Bose–Hubbard model on the two-leg ladder at filling 2/3

Each site of the infinite two-leg ladder holds any number of bosons, n = b†b. A site has 2 leg bonds and 1 rung bond.
H = −Σ_leg K_ij − 2 Σ_rung K_ij + Σ u_i, with K_ij = b_i†b_j + h.c. and u = 8n(n − 1).
Bound e, the lowest energy per site at mean density ⟨n⟩ = 2/3.

Bounds and percentage ranges are rounded outwards (lower ends down, upper ends up). Gaps and other percentages come from the printed numbers.

Anderson's bound writes H as a sum of overlapping cluster Hamiltonians h, each at least its lowest level. A chemical potential handles the density: replacing u by v = u − 0.69n shifts e by −0.46. Each h conserves N = Σ n, so small N can be diagonalized (levels at or near the minimum are rounded down, to certified floors). For the tail of large N, h is bounded by a sum of one-site floors, since ±K_ij ≤ n_i + n_j.
A leg bond has h = −K₁₂ + ¼(v₁ + v₂). On |1, 1⟩, |2, 0⟩ (symmetrized) it is [−0.345, −2; −2, 3.655]. For N = 0…2 the lowest levels are 0, −1.1726, −1.1735. For whole n the floor is 2n² − 3.1725n ≥ 3n − 4.345 on each end, so h ≥ 3N − 8.69, which is at least 0.31 from N = 3 on.
A rung bond has 2 times the h of a leg bond.
So e ≥ 0.46 − 1.1735 + 1/2 × (−2.347) ≥ −1.887.

For the star of bonds around a site, let h be 0.54u − 0.11n at the centre, plus the mean of 0.22u + 0.17n − K over its 2 leg neighbours, plus 0.24u + 0.05n − K for its rung neighbour. For N = 0…5 the lowest levels are 0, −1.252, −1.5859, −1.582, −1.127, 0.366. For whole n the floor is 4.32n² − 6.43n ≥ 2n − 4.11 on the centre, 0.88n² − 1.295n ≥ 2n − 3.07 on each of 2 tips and 1.92n² − 2.87n ≥ 2n − 2.95 on one tip, so h ≥ 2N − 13.2, which is at least −1.2 from N = 6 on. The stars add up to H with u replaced by u + 0.11n, so e ≥ −11/150 − 1.5859 ≥ −1.660.

Trial states bound e from above. The best Gutzwiller product of one-site states that was found has probabilities P(0), P(1), … ≈ 0.361, 0.612, 0.027, <0.001, … with |⟨b⟩| = 0.66. From its unrounded amplitudes, on-site energy 0.439 and hopping −1.717 give e ≤ −1.278. Products of clusters of 2 sites, holding all the rung bonds, give −1.386. Matrix-product states of bond dimension 2, 4, 8 and 12 give −1.451, −1.485, −1.494 and −1.495.

In the table, a cluster's bonds first have equal weights within a class, each with its share of its ends. Then each u, n and bond gets its own weight. The chemical potential is optimized for every entry. Sectors up to the listed N are certified one by one, on symmetric states, which hold the lowest level by Perron–Frobenius. A double star is a bond and every bond that touches it. 'With all neighbours' adds every adjacent site, and all bonds among them. A ball of radius 2 has the sites within two steps of one, and their bonds. Gaps from the reweighted bounds to −1.495 are relative to T = 1.89, the size of the hopping energy in the matrix-product state.
clusters | sites | N ≤ | states in the largest sector | e ≥ (equal) | e ≥ (reweighted) | gap | seconds
bonds | 2, 2 | 24 | 13 | −1.886 | −1.886 | 21% | 0.1
stars | 4 | 7 | 70 | −1.666 | −1.657 | 8.6% | 0.09
4-rings | 4 | 7 | 30 | −1.644 | −1.644 | 7.9% | 0.02
double stars | 6, 6 | 9 | 1001 | −1.628 | −1.599 | 5.5% | 0.5
two 4-rings on one bond | 6 | 9 | 518 | −1.604 | −1.587 | 4.9% | 0.2
bonds with all neighbours | 6, 6 | 9 | 1001 | −1.606 | −1.587 | 4.9% | 0.5
balls of radius 2 | 8 | 14 | 58410 | −1.557 | −1.545 | 2.6% | 19
4-rings with all neighbours | 8 | 12 | 12660 | −1.553 | −1.538 | 2.3% | 1

Once averaged over the lattice's symmetries, a state has the same ⟨n⟩, ⟨u⟩ and ⟨K⟩ throughout each class, and reweighting exploits that. The optimum of the equally weighted 4-rings with all neighbours has these uncertified averages:
part | averages | its best share of the class's u or K
α: 4 sites of degree 3 | ⟨n⟩ = 0.67, ⟨u⟩ = 0.394 | 0.79
β: 4 sites of degree 2 | ⟨n⟩ = 0.67, ⟨u⟩ = 0.387 | 0.21
2 leg bonds α–α | ⟨K⟩ = 0.89 | 0.46
2 rung bonds α–α | ⟨K⟩ = 0.99 | 0.82
4 leg bonds α–β | ⟨K⟩ = 0.93 | 0.54
2 rung bonds β–β | ⟨K⟩ = 1.06 | 0.18
After reweighting, ⟨u⟩ = 0.390 on sites, ⟨K⟩ = 0.91 on leg bonds and ⟨K⟩ = 1.02 on rung bonds. Leaving the weights of n, of u or of the bonds unoptimized gives −1.539, −1.549 or −1.552. With all weights free, also making equivalent sites agree on every P(n) up to n = 4 adds nothing visible. At the reweighted optimum (−1.538) the 8-site cluster has N = 5 and 6 with weights 0.67 and 0.33, and P(n) ≈ 0.358, 0.618, 0.024, <0.001, … on a site of degree 3, against 0.358, 0.618, 0.024, <0.001, … in the matrix-product state. Thus −1.538 ≤ e ≤ −1.495, and the Gutzwiller bound is too high by 11% to 14% of T.

With the hopping scaled by s, using reweighted two 4-rings on one bond:
s | e ≥ | Gutzwiller e ≤ | its largest |⟨b⟩|
1/4 | −0.311 | −0.242 | 0.51
1/2 | −0.685 | −0.531 | 0.56
3/4 | −1.114 | −0.876 | 0.61
5/4 | −2.097 | −1.731 | 0.69
3/2 | −2.635 | −2.226 | 0.72
2 | −3.771 | −3.300 | 0.75
As e is concave in s, the true hopping energy at s = 1 is at least (−3.771 + 1.495)/1 = −2.276 and at most (−1.495 + 0.685)/0.5 = −1.62.